A sum of squares for the Ising model in a tilted field on a star with four arms

Each site has a spin ½ with Pauli matrices X, Y, Z, and a string is a product of these. Enclose the lowest eigenvalue E₀ of
  (a) H = −Z₁Z₂ − Z₁Z₃ − Z₁Z₄ − Z₁Z₅ − X₁ − 2X₂ − 2X₃ − 2X₄ − 2X₅ − Z₁ − Z₂ − Z₃ − Z₄ − Z₅
  (b) H = −Z₁Z₂ − Z₁Z₃ − Z₁Z₄ − Z₁Z₅ − 3X₁ − 3X₂ − 3X₃ − 3X₄ − 3X₅ − 2Z₁ − 2Z₂ − 2Z₃ − 2Z₄ − 2Z₅
  (c) H = −Z₁Z₂ − Z₁Z₃ − Z₁Z₄ − Z₁Z₅ − 5X₁ − 4X₂ − 4X₃ − 4X₄ − 4X₅ − Z₁ − 2Z₂ − 2Z₃ − 2Z₄ − 2Z₅

Bounds are rounded outwards (lower ones down, upper ones up). Unless stated otherwise, percentages come from the rounded numbers as printed.

(a) Giving each term its own lowest eigenvalue, E₀ ≥ −18. The aim is to write the energy as a constant plus squares A†A, whose means cannot be negative. H is unchanged by the site permutations (2 3 4 5) and (2 3). Average the ground state over the group that these generate, and write ≃ between operators that then have equal means. Then H ≃ −4Z₁Z₂ − X₁ − 8X₂ − Z₁ − 4Z₂. In A†A, two strings with real coefficients leave a cross term only if they commute, and a relative factor i reverses that. Take
  A₁ = 8 − 3Z₁Z₂ − 6X₂ − 3Z₂
    A₁² = 118 − 48Z₁Z₂ − 96X₂ − 48Z₂ + 18Z₁
  A₂ = 6 − 2X₁ − 5Z₁
    A₂² = 65 − 24X₁ − 60Z₁
Let W = 2A₁² + A₂², and compare it with the energy term by term:
operator | coefficient in W | in 24H
Z₁Z₂ | 2·(−48) = −96 | −96
X₁ | −24 | −24
X₂ | 2·(−96) = −192 | −192
Z₁ | 2·18 − 60 = −24 | −24
Z₂ | 2·(−48) = −96 | −96
1 | 2·118 + 65 = 301 | 0
So 24H ≃ W − 301. As ⟨W⟩ ≥ 0, E₀ ≥ −301/24 ≥ −12.5417.

For an upper bound, take these blocks side by side (unnormalized, with Z = 1 on ↑):
  7|↑⟩ + |↓⟩ on site 1, with ⟨X₁⟩ = 7/25, ⟨Z₁⟩ = 24/25
  5|↑⟩ + 2|↓⟩ on site 2, with ⟨X₂⟩ = 20/29, ⟨Z₂⟩ = 21/29
  5|↑⟩ + 2|↓⟩ on site 3, with ⟨X₃⟩ = 20/29, ⟨Z₃⟩ = 21/29
  5|↑⟩ + 2|↓⟩ on site 4, with ⟨X₄⟩ = 20/29, ⟨Z₄⟩ = 21/29
  5|↑⟩ + 2|↓⟩ on site 5, with ⟨X₅⟩ = 20/29, ⟨Z₅⟩ = 21/29
A term's mean is the product of its parts' means in the blocks. This gives ⟨H⟩ = −(24/25)·(21/29) − (24/25)·(21/29) − (24/25)·(21/29) − (24/25)·(21/29) − 7/25 − 2·(20/29) − 2·(20/29) − 2·(20/29) − 2·(20/29) − 24/25 − 21/29 − 21/29 − 21/29 − 21/29 = −1803/145 ≤ −12.4344.

Hence −12.5417 ≤ E₀ ≤ −12.4344, a gap of 0.86% of the trial energy's depth below the spectrum's mean (at 0). Numerically (uncertified) E₀ ≈ −12.4574, so the lower bound has 79% of the slack. Of the unrounded lower bound's slack in the ground state, in shares rounded to add up, the squares in turn hold 56%, 44%.

(b) Term by term, E₀ ≥ −29. Average as before. Then H ≃ −4Z₁Z₂ − 3X₁ − 12X₂ − 2Z₁ − 8Z₂. Take
  A₁ = 4 − Z₁Z₂ − 3X₂ − 2Z₂
    A₁² = 30 − 8Z₁Z₂ − 24X₂ − 16Z₂ + 4Z₁
  A₂ = 4 − 5Z₁ + 3iY₁
    A₂†A₂ = 50 − 40Z₁ − 30X₁
Let W = 5A₁² + A₂†A₂:
operator | in W | in 10H
Z₁Z₂ | 5·(−8) = −40 | −40
X₁ | −30 | −30
X₂ | 5·(−24) = −120 | −120
Z₁ | 5·4 − 40 = −20 | −20
Z₂ | 5·(−16) = −80 | −80
1 | 5·30 + 50 = 200 | 0
So 10H ≃ W − 200. Thus E₀ ≥ −20.

For an upper bound, take these blocks side by side:
  7|↑↑⟩ + 3|↑↓⟩ + 2|↓↑⟩ + |↓↓⟩ on sites 1 and 5, with ⟨X₁⟩ = 34/63, ⟨Z₁⟩ = 53/63, ⟨X₅⟩ = 46/63, ⟨Z₅⟩ = 43/63, ⟨Z₁Z₅⟩ = 37/63
  2|↑⟩ + |↓⟩ on site 2, with ⟨X₂⟩ = 4/5, ⟨Z₂⟩ = 3/5
  2|↑⟩ + |↓⟩ on site 3, with ⟨X₃⟩ = 4/5, ⟨Z₃⟩ = 3/5
  2|↑⟩ + |↓⟩ on site 4, with ⟨X₄⟩ = 4/5, ⟨Z₄⟩ = 3/5
This gives ⟨H⟩ = −(53/63)·(3/5) − (53/63)·(3/5) − (53/63)·(3/5) − 37/63 − 3·(34/63) − 3·(4/5) − 3·(4/5) − 3·(4/5) − 3·(46/63) − 2·(53/63) − 2·(3/5) − 2·(3/5) − 2·(3/5) − 2·(43/63) = −6224/315 ≤ −19.7587.

Hence −20 ≤ E₀ ≤ −19.7587, a gap of 1.2% of the trial energy's depth below the spectrum's mean (at 0). Numerically E₀ ≈ −19.8696, so the lower bound has 54% of the slack. The squares hold 76%, 24%.

(c) Term by term, E₀ ≥ −34. Average as before. Then H ≃ −4Z₁Z₂ − 5X₁ − 16X₂ − Z₁ − 8Z₂. Take
  A₁ = 1 + X₅ − 6Z₁ + 2Z₅ + 5iY₁
    A₁†A₁ = 67 + 2X₅ − 12Z₁ + 4Z₅ − 12Z₁X₅ − 24Z₁Z₅ − 60X₁ ≃ 67 + 2X₂ − 12Z₁ + 4Z₂ − 12Z₁X₂ − 24Z₁Z₂ − 60X₁
  A₂ = 8 − 8X₂ − 4Z₂ − iZ₁Y₂
    A₂†A₂ = 145 − 128X₂ − 64Z₂ − 16Z₁Z₂ + 8Z₁X₂
Let W = 2A₁†A₁ + 3A₂†A₂:
operator | in W | in 24H
Z₁Z₂ | 2·(−24) + 3·(−16) = −96 | −96
X₁ | 2·(−60) = −120 | −120
X₂ | 2·2 + 3·(−128) = −380 | −384
Z₁ | 2·(−12) = −24 | −24
Z₂ | 2·4 + 3·(−64) = −184 | −192
Z₁X₂ | 2·(−12) + 3·8 = 0 | 0
1 | 2·67 + 3·145 = 569 | 0
So 24H ≃ W − 569 − 4X₂ − 8Z₂. As ⟨W⟩ ≥ 0 and no string's mean exceeds 1 in size, E₀ ≥ (−569 − 4 − 8)/24 = −581/24 ≥ −24.2084.

For an upper bound, take these blocks side by side:
  6|↑↑⟩ + 3|↑↓⟩ + 3|↓↑⟩ + 2|↓↓⟩ on sites 1 and 5, with ⟨X₁⟩ = ⟨X₅⟩ = 24/29, ⟨Z₁⟩ = ⟨Z₅⟩ = 16/29, ⟨Z₁Z₅⟩ = 11/29
  2|↑⟩ + |↓⟩ on site 2, with ⟨X₂⟩ = 4/5, ⟨Z₂⟩ = 3/5
  2|↑⟩ + |↓⟩ on site 3, with ⟨X₃⟩ = 4/5, ⟨Z₃⟩ = 3/5
  2|↑⟩ + |↓⟩ on site 4, with ⟨X₄⟩ = 4/5, ⟨Z₄⟩ = 3/5
This gives ⟨H⟩ = −(16/29)·(3/5) − (16/29)·(3/5) − (16/29)·(3/5) − 11/29 − 5·(24/29) − 4·(4/5) − 4·(4/5) − 4·(4/5) − 4·(24/29) − 16/29 − 2·(3/5) − 2·(3/5) − 2·(3/5) − 2·(16/29) = −3433/145 ≤ −23.6758.

Hence −24.2084 ≤ E₀ ≤ −23.6758, a gap of 2.2% of the trial energy's depth below the spectrum's mean (at 0). Numerically E₀ ≈ −23.8072, so the lower bound has 75% of the slack. The squares hold 26%, 28%, and the leftover terms 46%.